Moment hierarchy for the spin-1/2 Heisenberg model on a bond-depleted body-centred cubic lattice, J = (1, 1, 1, 1)

Spins 1/2 sit on an infinite body-centred cubic lattice with 1/4 of its bonds removed. Its 3D cell has three sites (A1, A2, B), and A2(1,0,0) is A2 shifted by (1,0,0) cells. Each cell's nine bonds form four symmetry classes:
class 1, J₁ = 1: A1–A2(1,0,0), A1–A2(0,−1,0) (making chains)
class 2, J₂ = 1: A1–B, A1–B(−1,−1,0), A2–B(−1,0,−1), A2–B(0,1,−1) (making one-dimensional strands)
class 3, J₃ = 1: A1–B(−1,0,0), A2–B(0,0,−1) (making three-site paths)
class 4, J₄ = 1: A1–A2 (making dimers)
H = Σ J Sᵢ·Sⱼ counts each bond once, with ħ = 1. Bound the ground-state energy per site, e.

Bounds and proved ranges are rounded outwards (lower ends down, upper ends up), and a tiny safety margin can shift even round values. Gaps and percentages come from the printed numbers.

Let c₁, c₂, c₃, c₄ be the means of ⟨S·S⟩ over each class. Then e = (2/3)c₁ + (4/3)c₂ + (2/3)c₃ + (1/3)c₄. Squares give a first bound. Their four-spin terms cancel by S×S = iS, and an unbonded pair is given its extreme S·S.
Let S be A1's spin, and L₁ the sum over A2(1,0,0), A2(0,−1,0), L₂ the sum over B, B(−1,−1,0), L₃ the spin of B(−1,0,0) and L₄ the spin of A2. For U = −4S − 0.5 L₁ − 0.5 L₂ − 0.5 L₃ − 0.5 L₄ + iS×(L₁ + L₂ + L₃ + L₄) and V = 2 + S·(L₁ + L₂ + L₃ + L₄),
  0 ≤ U†·U + V² = 16 + 14S·L₁ + 14S·L₂ + 14S·L₃ + 14S·L₄ + L₁² + 2L₁·L₂ + 2L₁·L₃ + 2L₁·L₄ + L₂² + 2L₂·L₃ + 2L₂·L₄ + L₃² + 2L₃·L₄ + L₄².
On average S·L₁ = 2c₁, S·L₂ = 2c₂, S·L₃ = c₃, S·L₄ = c₄, L₁² ≤ 2, L₁·L₂ ≤ 1, L₁·L₃ ≤ 0.5, L₁·L₄ ≤ 0.5, L₂² ≤ 2, L₂·L₃ ≤ 0.5, L₂·L₄ ≤ 0.5, L₃² = 0.75, L₃·L₄ ≤ 0.25 and L₄² = 0.75, so 28c₁ + 28c₂ + 14c₃ + 14c₄ ≥ −28.
Let S be B's spin, and L₂ the sum over A1, A1(1,1,0), A2(1,0,1), A2(0,−1,1) and L₃ the sum over A1(1,0,0), A2(0,0,1). For U = −4S − 0.5 L₂ − 0.5 L₃ + iS×(L₂ + L₃) and V = 2 + S·(L₂ + L₃),
  0 ≤ U†·U + V² = 16 + 14S·L₂ + 14S·L₃ + L₂² + 2L₂·L₃ + L₃².
On average S·L₂ = 4c₂, S·L₃ = 2c₃, L₂² ≤ 6, L₂·L₃ ≤ 2 and L₃² ≤ 2, so 56c₂ + 28c₃ ≥ −28.
Multiplying by 1/42 and 1/84 and adding gives e ≥ −1.0000.

Any state bounds e from above. These repeat a unit along the given cell vectors, perhaps with commuting or disjoint gates on top, so that interval arithmetic can evaluate them on the infinite lattice.
optimized unit | repeated by | e ≤
six unentangled spins | (1,1,−2) (1,0,0) (0,1,0) | −0.75 + 10⁻⁶
six spins with 18 commuting gates exp(−iθSᶻSᶻ), one a bond, in local axes | (1,1,−2) (1,0,0) (0,1,0) | −0.8848
one 6-site cluster | (1,1,−2) (1,0,0) (0,1,0) | −0.7912
one 6-site cluster joined by one 4-site and one 2-site gate | (1,1,−2) (1,0,0) (0,1,0) | −0.8233

The matrix ⟨P†Q⟩ over any list of operators is positive semidefinite in every state. A ground state averaged over symmetries keeps its energy, so entries can be equated under translations and 4 point operations, and many vanish or coincide by spin symmetries and time reversal. Optimizing over the remaining entries, or moments, is a semidefinite program, whose dual certificate is verified in interval arithmetic. Lists are centred on A1 and B, with 1 included, and reach is the sum of an operator's sites' distances from the centre, in bonds. For example, with A1, A2(1,0,0), B as sites 0 to 2, the matrix's real part, summed over components, includes
P \ Q | S₀ | S₁ | S₂ | iS₀×S₁ | iS₀×S₂
S₀ | 3/4 | c₁ | c₂ | −c₁ | −c₂
S₁ | c₁ | 3/4 | ⟨S₁·S₂⟩ | c₁ | 0
S₂ | c₂ | ⟨S₁·S₂⟩ | 3/4 | 0 | c₂
iS₀×S₁ | −c₁ | c₁ | 0 | 3/8 − (1/2)c₁ | (1/2)⟨S₁·S₂⟩
iS₀×S₂ | −c₂ | 0 | c₂ | (1/2)⟨S₁·S₂⟩ | 3/8 − (1/2)c₂

rung | operators added (how many at each centre) | moments | e ≥ | relative gap to −0.8848 | uncertified c₁, c₂, c₃, c₄ | seconds
1 | Sᵢ to reach 1 (7+7) | 16 | −2.2501 | 154% | −0.7500, −0.7500, −0.7500, −0.7500 | <0.1
2 | Sᵢ to reach 2 (26+27) | 82 | −2.2501 | 154% | −0.7500, −0.7500, −0.7500, −0.7500 | <0.1
3 | Sᵢ·Sⱼ on bonds to reach 3 (36+36) | 292 | −1.4301 | 62% | −0.4767, −0.4767, −0.4767, −0.4767 | <0.1
4 | Sᵢ×Sⱼ on bonds to reach 1 (6+6) | 292 | −1.0034 | 13% | −0.3345, −0.3344, −0.3344, −0.3345 | <0.1
5 | rank-2 SᵢSⱼ on bonds to reach 1 (6+6) | 292 | −1.0034 | 13% | −0.3345, −0.3344, −0.3344, −0.3345 | <0.1
6 | products of spins two steps apart to reach 2 (102+105) | 1316 | −0.9580 | 8.3% | −0.3195, −0.3192, −0.3192, −0.3195 | 1
7 | three-spin products to reach 2 (60+60) | 1316 | −0.9580 | 8.3% | −0.3194, −0.3193, −0.3193, −0.3194 | 2
8 | Sᵢ·Sⱼ on bonds to reach 5 (120+126); Sᵢ×Sⱼ on bonds to reach 3 (36+36); rank-2 SᵢSⱼ on bonds to reach 3 (36+36); three-spin products to reach 3 (180+180) | 4185 | −0.9353 | 5.7% | −0.3117, −0.3118, −0.3118, −0.3117 | 27
Rank 2 is the symmetric traceless part of the tensor product, and pairs two steps apart get all three products. Three-spin products live on connected triples, as Sᵢ(Sⱼ·Sₖ) and Sᵢ·(Sⱼ×Sₖ). The levels of a six-arm star require 4c₂ + 2c₃ ≥ −2, but rungs 1, 2, 3, 4 and 5 have −4.5000, −4.5000, −2.8602, −2.0064 and −2.0064. Rung 6 has −1.9152.

Starting from rung 7's −0.9580, each group of operators is either dropped or extended by one shell, and the extensions' gains were used to choose rung 8:
operators | e ≥ if dropped | next reach (how many) | moments | e ≥ if extended
Sᵢ | −0.9580 | 3 (68+69) | 2580 | −0.9393
Sᵢ·Sⱼ on bonds | −0.9580 | 5 (120+126) | 3072 | −0.9574
Sᵢ×Sⱼ on bonds | −0.9580 | 3 (36+36) | 2429 | −0.9396
rank-2 SᵢSⱼ on bonds | −0.9580 | 3 (36+36) | 2429 | −0.9580
products of spins two steps apart | −1.0001 | not run | – | –
three-spin products | −0.9580 | 3 (180+180) | 2429 | −0.9398
Dropping products of spins two steps apart costs most, 0.0421 or 58% of that rung's gap. Of the extensions that were run, that of Sᵢ gains most, 0.0187 or 26% of that rung's gap. Adding Sᵢ·Sⱼ on bonds gained 0.82 at first, but none of that is lost by dropping them now.

Rung 8 raises the −1.0000 worked out above to −0.9353, with a separate certificate that isn't printed. So −0.9353 ≤ e ≤ −0.8848, which is 0.1348 to 0.1853 below the unentangled state's −0.75. Quantum Monte Carlo on 1152 sites at temperature 1/40 gives an uncertified −0.9024 ± 0.0001, 65% of the way from the lower bound to the upper. Minimizing and maximizing a mean under rung 7 and e ≤ −0.8848 bounds it too.
symmetry-averaged mean | rung 8, uncertified | best trial state | proved range
c₁ | −0.312 | −0.295 | −0.411 to −0.161
c₂ | −0.312 | −0.295 | −0.370 to −0.210
c₃ | −0.312 | −0.295 | not run
c₄ | −0.312 | −0.295 | −0.513 to −0.084
S·S on A1–A1(1,0,0) (2 steps) | 0.219 | not run | ≥ 0.073
S·S on A1–B(0,0,−1) (2 steps) | 0.227 | not run | ≥ 0.069
S·S on A1–B(0,−1,0) (3 steps) | −0.218 | not run | −0.518 to 0.242
S·S on A1–A2(1,−1,0) (3 steps) | −0.217 | not run | not run
S·S on A1–A1(1,−1,0) (4 steps) | 0.261 | not run | not run

At other values of J₄, rung 7 and a state with commuting gates, its repeating unit and angles chosen afresh for each row, give these bounds, beside the rung's uncertified means:
J₄ | e ≥ | e ≤ | relative gap | c₁ | c₂ | c₃ | c₄ | S·S on A1–A1(1,0,0)
0.25 | −0.8892 | −0.8197 | 8.5% | −0.35 | −0.32 | −0.32 | −0.23 | 0.21
0.5 | −0.9096 | −0.8395 | 8.4% | −0.34 | −0.32 | −0.32 | −0.26 | 0.22
0.75 | −0.9326 | −0.8612 | 8.3% | −0.33 | −0.32 | −0.32 | −0.29 | 0.22
1.25 | −0.9857 | −0.9103 | 8.3% | −0.31 | −0.32 | −0.32 | −0.35 | 0.22
1.5 | −1.0155 | −0.9378 | 8.3% | −0.30 | −0.32 | −0.32 | −0.37 | 0.22
2 | −1.0808 | −0.9984 | 8.3% | −0.27 | −0.31 | −0.31 | −0.41 | 0.21